Bound states of a network with eleven attractive vertices and four leads

The wires are AB, AJ, BC, CD, CE, DK, FM, GI, GJ, IK of length 1; DF, DG, GH, IL, LM of length 2. Half-infinite leads start at G, H, I and M. A continuous ψ has the energy ∫ψ′² + Σαψ(vertex)², with α = −3/2 at G and L; α = −1 at J, K and M; α = −1/2 at A, B, C, D, F and H; α = 0 at E and I. Count the levels λ = −κ² below the continuum, and bound them.

Bounds on λ and κ are rounded outwards (lower ones down, upper ones up), and for the supersolution κ coth κℓ is rounded down and κ/sinh κℓ up. Percentages and factors come from the printed bounds, and are rounded up.

For given vertex values, named after the vertices, the least energy is approached with ψ linear on the wires and nearly constant on the leads:

3A²/2 + 3B²/2 + 5C²/2 + 5D²/2 + E² + F² + 3G²/2 + 5I²/2 + J² + K² − L²/2 + M²/2 − 2AB − 2AJ − 2BC − 2CD − 2CE − DF − DG − 2DK − 2FM − GH − 2GI − 2GJ − 2IK − IL − LM
= (E − C)² + (3/2)(A − 2B/3 − 2J/3)² + (5/6)(B − 6C/5 − 4J/5)² + (3/10)(C − 10D/3 − 8J/3)² + (F − D/2 − M)² − (7/3)(J + 8D/7 + 3G/7)² + (K − D − I)² − (1/2)(L + I + M)² + (27/28)(D + 2G/3 − 28I/27 − 14M/27)² + (26/27)(I − 9G/26 − M/52)² − (27/104)(M − 34G/27)² + (97/54)(G − 27H/97)² − (27/194)H².

With four negative squares, there are exactly four negative levels.

Cutting every wire at its midpoint lowers all levels, and forcing ψ = 0 at a vertex's neighbours raises the lowest. Either way, each attractive vertex is left at the centre of a star, whose κ solves one equation.

vertex | cut star | pinned star
A, B | κ[2 tanh(κ/2)] = 1/2, κ ≤ 0.723 | unbound: Σ1/ℓ = 2 ≥ 1/2
C | κ[3 tanh(κ/2)] = 1/2, κ ≤ 0.586 | unbound: Σ1/ℓ = 3 ≥ 1/2
D | κ[2 tanh(κ/2) + 2 tanh(κ)] = 1/2, κ ≤ 0.417 | unbound: Σ1/ℓ = 3 ≥ 1/2
F | κ[tanh(κ/2) + tanh(κ)] = 1/2, κ ≤ 0.602 | unbound: Σ1/ℓ = 3/2 ≥ 1/2
G | κ[1 + 2 tanh(κ/2) + 2 tanh(κ)] = 3/2, κ ≤ 0.577 | unbound: Σ1/ℓ = 3 ≥ 3/2
H | κ[1 + tanh(κ)] = 1/2, κ ≤ 0.37 | unbound: Σ1/ℓ = 1/2 ≥ 1/2
J, K | κ[2 tanh(κ/2)] = 1, κ ≤ 1.044 | unbound: Σ1/ℓ = 2 ≥ 1
L | κ[2 tanh(κ)] = 3/2, κ ≤ 0.991 | κ[2 coth(2κ)] = 3/2, κ ≥ 0.643
M | κ[1 + tanh(κ/2) + tanh(κ)] = 1, κ ≤ 0.562 | unbound: Σ1/ℓ = 3/2 ≥ 1

So −1.09 ≤ λ₁ ≤ −0.413.

For given vertex values, the least energy plus κ²∫ψ² is a quadratic form. Its matrix Q has the diagonal α + κ×(leads) + Σκ coth κℓ and the off-diagonals −κ/sinh κℓ. At κ = 0.76, (κ coth κℓ, κ/sinh κℓ) is (1.185, 0.910) for ℓ = 1; (0.836, 0.350) for ℓ = 2. Rounded down and applied to (10, 8, 6, 6, 5, 11, 7, 3, 9, 12, 10, 51, 16), Q gives

A: 1.870×10 − 0.910×(8 + 12) = 0.5
B: 1.870×8 − 0.910×(10 + 6) = 0.4
C: 3.055×6 − 0.910×(8 + 6 + 5) = 1.04
D: 3.542×6 − 0.910×(6 + 10) − 0.350×(11 + 7) = 0.392
E: 1.185×5 − 0.910×6 = 0.465
F: 1.521×11 − 0.350×6 − 0.910×16 = 0.071
G: 3.302×7 − 0.350×(6 + 3) − 0.910×(9 + 12) = 0.854
H: 1.096×3 − 0.350×7 = 0.838
I: 3.966×9 − 0.910×(7 + 10) − 0.350×51 = 2.374
J: 1.370×12 − 0.910×(10 + 7) = 0.97
K: 1.370×10 − 0.910×(6 + 9) = 0.05
L: 0.172×51 − 0.350×(9 + 16) = 0.022
M: 1.781×16 − 0.910×11 − 0.350×51 = 0.636

Such a positive vector with no negative row (a supersolution) makes Q positive semidefinite, so λ₁ ≥ −0.5776. In general Q has one negative pivot for each level below −κ². Take the pivots from A to M.

At κ = 0.752 they are 1.86, 1.42, 2.46, 3.19, 0.808, 1.47, 3.23, 1.04, 3.68, 0.426, 0.787, 0.113, 0.022, and at 0.751 the negative one is M's −0.0026, so −0.5656 ≤ λ₁ ≤ −0.5640.
At κ = 0.633 they are 1.76, 1.26, 2.20, 2.85, 0.675, 1.32, 2.82, 0.822, 3.30, 0.052, −0.554, 0.078, 0.139, and at 0.632 the negative ones are K's −0.65 and M's −0.17, so −0.4007 ≤ λ₂ ≤ −0.3994.
At κ = 0.199 they are 1.53, 0.880, 1.42, 1.88, 0.060, 0.369, −0.110, 2.37, 3.60, 12.7, 0.216, −0.717, 0.0029, and at 0.198 the negative ones are G's −0.25, L's −0.72 and M's −0.0012, so −0.03961 ≤ λ₃ ≤ −0.03920.
At κ = 0.0938 they are 1.51, 0.844, 1.33, 1.77, −0.068, 1.53, 1.95, −0.027, 4.50, 6.05, 0.130, −0.795, 0.00059, and at 0.0937 the negative ones are E's −0.068, H's −0.027, L's −0.80 and M's −1.0×10⁻⁵, so −0.008799 ≤ λ₄ ≤ −0.008779.

Against those upper bounds, κ² of the deepest cut stars overstates the binding energies by at most 94%, a factor of 2.8, a factor of 26 and a factor of 60, and the supersolution, with κ set just above the numerical ground state's, overstates the first by at most 2.5%.

With R the inverse of the zero-energy form's matrix, changing one α by −1/Rᵥᵥ makes that form singular, and a level passes through zero.

vertex | α | Rᵥᵥ | the count becomes
A | −1/2 | −2/27 | 3 for α ≥ 13
B | −1/2 | −14/27 | 3 for α ≥ 10/7 ≈ 1.43
C | −1/2 | 10/27 | 5 for α < −16/5
D | −1/2 | 28/27 | 5 for α < −41/28 ≈ −1.46
E | 0 | 37/27 | 5 for α < −27/37 ≈ −0.730
F | −1/2 | −14/3 | 3 for α ≥ −2/7 ≈ −0.286
G | −3/2 | 0 | 4 for every α
H | −1/2 | −194/27 | 3 for α ≥ −35/97 ≈ −0.361
I | 0 | 28/27 | 5 for α < −27/28 ≈ −0.964
J | −1 | 25/27 | 5 for α < −52/25 ≈ −2.08
K | −1 | 139/27 | 5 for α < −166/139 ≈ −1.19
L | −3/2 | −134/27 | 3 for α ≥ −87/67 ≈ −1.30
M | −1 | −104/27 | 3 for α ≥ −77/104 ≈ −0.740